Delsarte–Yudin and Cohn–Woo three-point bounds for 36 axes on ℝP⁷ with the Gaussian core exp(−3r²)

N = 36 undirected axes in ℝ⁸ act as classical particles. Two at an angle θ have the distance r = sin θ. The energy E sums exp(−3r²) over all 630 pairs, and E₀ is its minimum.

Bounds are rounded outwards (lower ones down, upper ones up). The percentages that pairs and triples leave or close come from the printed bounds.

With t = cos²θ, a pair has f(t) = exp(3t − 3). The zonal polynomials of ℝP⁷ are P₁ = (8t − 1)/7, P₂ = (40t² − 20t + 1)/21, P₃ = (896t³ − 840t² + 180t − 5)/231, P₄ = (3840t⁴ − 5376t³ + 2240t² − 280t + 5)/429, … By the addition theorem, each structure factor S_k = 1 + (1/18) Σ_pairs P_k(t) is a sum of squares. For h = Σ c_k P_k,
E = 648 c₀ − 18 h(1) + Σ_pairs (f − h) + 18 Σ_(k≥1) c_k S_k,
so E₀ ≥ 648 c₀ − 18 h(1) if h ≤ f and c₁, c₂, … ≥ 0.

Where should h touch f? The uniform moments are ⟨t^j⟩ = 1/8, 3/80, … If S₁ to S_m vanished, a particle's 35 partners would have Σ t^j = 36⟨t^j⟩ − 1 = 7/2, 7/20, … up to j = m. Rule m, the Gauss or Radau quadrature for these sums, puts w partners at each root t of a polynomial. As f's derivatives are nonnegative, its Hermite interpolant there is an h ≤ f. Each has c_k ≥ 0, and proves E₀ ≥ 18 Σ w f. The last column is the rule's own 1 + Σ w P_(m+1)(t), which no real configuration can make negative. All entries are calculated from the unrounded t and w.
m | polynomial | t (w) | f(t) | lower bound | S_(m+1)
1 | 10t − 1 | 1/10 (35) | 0.06721 | 42.3394 | 0
The rule for m = 2 is the same. Rule 1 has S₃ = 1.8, S₄ = 0.54, S₅ = 1.2, S₆ = 1.0, S₇ = 0.92, and nothing negative up to k = 12, so by duality those degrees add nothing.

The tangent at t = 0.1 is, to 7 decimals,
h = 0.0672055 + 0.2016165(t − 0.1)
= 0.0470439 + 0.2016165t
= 0.0722459 + 0.1764145 P₁.
Here f − h = (t − 0.1)² f⁽²⁾(ξ)/2 ≥ 0, h(1) = 0.2486604 and E₀ ≥ 42.339.

Rule 1 needs equiangular axes with Σ_z (x·z)(z·y) = (9/2) x·y. Among the 34 triangles on a pair, positive minus negative products of cosines would number (5/2)/√t = 7.9057, so 20.953 would be positive, which isn't an integer. About one particle, each of its partners would see others at azimuthal cosines 0.24 (×20.953), −0.462 (×13.047), so (from the unrounded values) their structure factors on S⁶ would start 0, 0, 0, 0, 2.21, 1.67.

For three distinct particles x, y, z let u = x·y, v = x·z, p = y·z − uv and q = (1 − u²)(1 − v²). The zonal polynomials of the azimuths about x become Q₀ = 1, Q₁ = p, Q₂ = (7p² − q)/6, Q₃ = (3p³ − pq)/2, Q₄ = (33p⁴ − 18p²q + q²)/16, Q₅ = (143p⁵ − 110p³q + 15pq²)/48, … Averaged over triples, for i, j of the parity of k, M_k[i, j] = 34⟨u^i v^j Q_k⟩ + ⟨u^(i+j) (1 − u²)^k⟩ is positive semidefinite, by the same addition theorem, and the Gram determinant requires q ≥ p². A semidefinite program adds this up to total degree D, and interval arithmetic verifies its bound (D = 20 lost precision and is left out).
D | moments | nearest shells t (w) with w > 0.06, uncertified | lower bound | seconds
8 | 14 | 0.1 (35) | no gain | 0.2
12 | 33 | 0.1 (35) | no gain | 0.3
16 | 63 | 0.1 (35) | no gain | 0.5

The best of 1000 numerical descents has, numerically, the same distances around every particle. Its pairs lie at t = 0.082 (×378), 0.128 (×252), where f = 0.06360, 0.07300 (at the unrounded t). Its verified energy gives 42.3394 ≤ E₀ ≤ 42.4369. Random positions average 51.850, so the correlation energy (the amount that the upper bound saves) is 9.413. Pairs alone leave 1.0% of the correlation energy. Triples close 0% of that at D = 8, 0% at D = 12 and 0% at D = 16, leaving 1.0%.